The third electron miniband of a nonpolar ZnO/MgZnO superlattice with six layers in 8.9 nm

At zero in-plane momentum, an electron's envelope u(z) has H = −(d/dz) p (d/dz) + V, with p = (38.1/m) meV nm² for a relative mass m. These model layers repeat without end:

layer | material | d (nm) | V (meV) | m
1 | Mg0.3Zn0.7O | 1.2 | 420 | 0.3
2 | ZnO | 1.5 | 0 | 0.24
3 | Mg0.3Zn0.7O | 1.2 | 420 | 0.3
4 | ZnO | 2 | 0 | 0.24
5 | Mg0.3Zn0.7O | 0.5 | 420 | 0.3
6 | ZnO | 2.5 | 0 | 0.24

Enclose miniband 3 for all Bloch vectors, in meV.

All bounds are rounded outwards (lower ones down, upper ones up). Widths, gaps and percentages come from the printed bounds.

A free (Neumann) cut lets u jump, so it can only lower the levels. A hard (Dirichlet) one forces u = 0, and can only raise them. Neither leaves any dependence on the Bloch vector. Cutting all six interfaces leaves boxes with levels V + p(jπ/d)², from j = 0 if free and j = 1 if hard. Here p ≈ 127.0, 158.75, 127.0, 158.75, 127.0, 158.75 and pπ²/d² ≈ 870.4, 696.4, 870.4, 391.7, 5014, 250.7. Rounded outwards, the free levels start 0, 0, 0, 250 and the hard ones 251, 392, 697, 1003.

Cutting through the middles of layers 1, 3 and 5 leaves three wells.

between layers | lowest free levels ≥ | lowest hard levels ≤
1 and 3 | 145.0, 516.1 | 233.7, 933.5
3 and 5 | 88.8, 404.5 | 194.8, 782.2
5 and 1 | 69.7, 313.5 | 140.7, 564.8

Sorted, these put miniband 3 in [145.0, 233.7] and miniband 4 above 313.5, which proves a gap between them.

Each level is certified by a count. A layer's solution with end values u and w gives ⟨H − E⟩ = a(u² + w²) − 2buw, where q = √(|E − V|/p), a = pq cot qd and b = pq/sin qd (hyperbolic if E < V). Adding these forms gives an exact Schur complement, a cyclic matrix in which neighbouring interfaces couple by −b (the last by +b if u is antiperiodic). So the levels below E number Σ ⌊qd/π⌋, over layers with E > V, plus that matrix's negative pivots (Wittrick–Williams).

By Floquet theory the bottom of miniband 3 is the third periodic level. At E = 183, with p and q unrounded in the later columns:

layer | E − V | q | qd | a | b
1 | −237 | 1.3661 | 1.639 | 187.08 | 69.99
2 | 183 | 1.0737 | 1.610 | −6.77 | 170.58
3 | −237 | 1.3661 | 1.639 | 187.08 | 69.99
4 | 183 | 1.0737 | 2.147 | −110.83 | 203.31
5 | −237 | 1.3661 | 0.683 | 292.32 | 235.27
6 | 183 | 1.0737 | 2.684 | −346.25 | 385.93

From the interface before layer 1, the diagonal is −159.17, 180.31, 180.31, 76.25, 181.49, −53.93 and the corner entry −385.93. These rounded entries have pivots −159, 211, 42.5, −39.1, 1238, 2.8, of the same signs as the exact ones, so the count is 0 + 2 = 2 and the bottom is above 183.

The top of miniband 3 is the third antiperiodic level. At E = 199:

layer | E − V | q | qd | a | b
1 | −221 | 1.3192 | 1.583 | 182.285 | 71.839
2 | 199 | 1.1196 | 1.679 | −19.384 | 178.793
3 | −221 | 1.3192 | 1.583 | 182.285 | 71.839
4 | 199 | 1.1196 | 2.239 | −140.364 | 226.480
5 | −221 | 1.3192 | 0.660 | 289.807 | 236.477
6 | 199 | 1.1196 | 2.799 | −498.417 | 529.161

From the interface before layer 1, the diagonal is −316.132, 162.901, 162.901, 41.921, 149.443, −208.610 and the corner entry 529.161. These rounded entries have pivots −316, 179, −15.5, 376, 12.9, −65.5, of the same signs as the exact ones, so the count is 0 + 3 = 3 and the top is below 199.

Bisecting on the same count gives the levels for each choice of cut:

cut at | bottom ≥ | top ≤ | excess over the last row's width | time
every interface | 0 | 697 | 4281% | –
every barrier | 145.0 | 233.7 | 458% | 0.4 s
middle of layer 1 only | 170.9 | 210.9 | 151% | 84 ms on average
middle of layer 2 only | 182 | 373 | 1101% | –
middle of layer 3 only | 166.4 | 207.9 | 161% | –
middle of layer 4 only | 160 | 361 | 1163% | –
middle of layer 5 only | 182.9 | 202.8 | 25% | –
middle of layer 6 only | 161 | 374 | 1239% | –
no cut | 183.06 | 198.97 | – | 84 ms

The free cut in layer 3 loses about 17 at the bottom. Adding γu² just after it and subtracting γu² just before it changes nothing in the uncut crystal, but makes the bound 179.18 at γ = −120, 183.06 at γ = −240 and 173.73 at γ = −470 meV nm. These γ are chosen from the uncut crystal's edge state, as about half, once and twice its p(du/dz)/u ≈ −237 there.

With no cut, the bottom is also at most 183.07 and the top at least 198.96, so the width lies in [15.89, 15.91]. Miniband 2 ends in [151.36, 151.37], so the gap below lies in [31.69, 31.71]. Miniband 4 starts in [373.64, 373.65], so the gap above lies in [174.67, 174.69].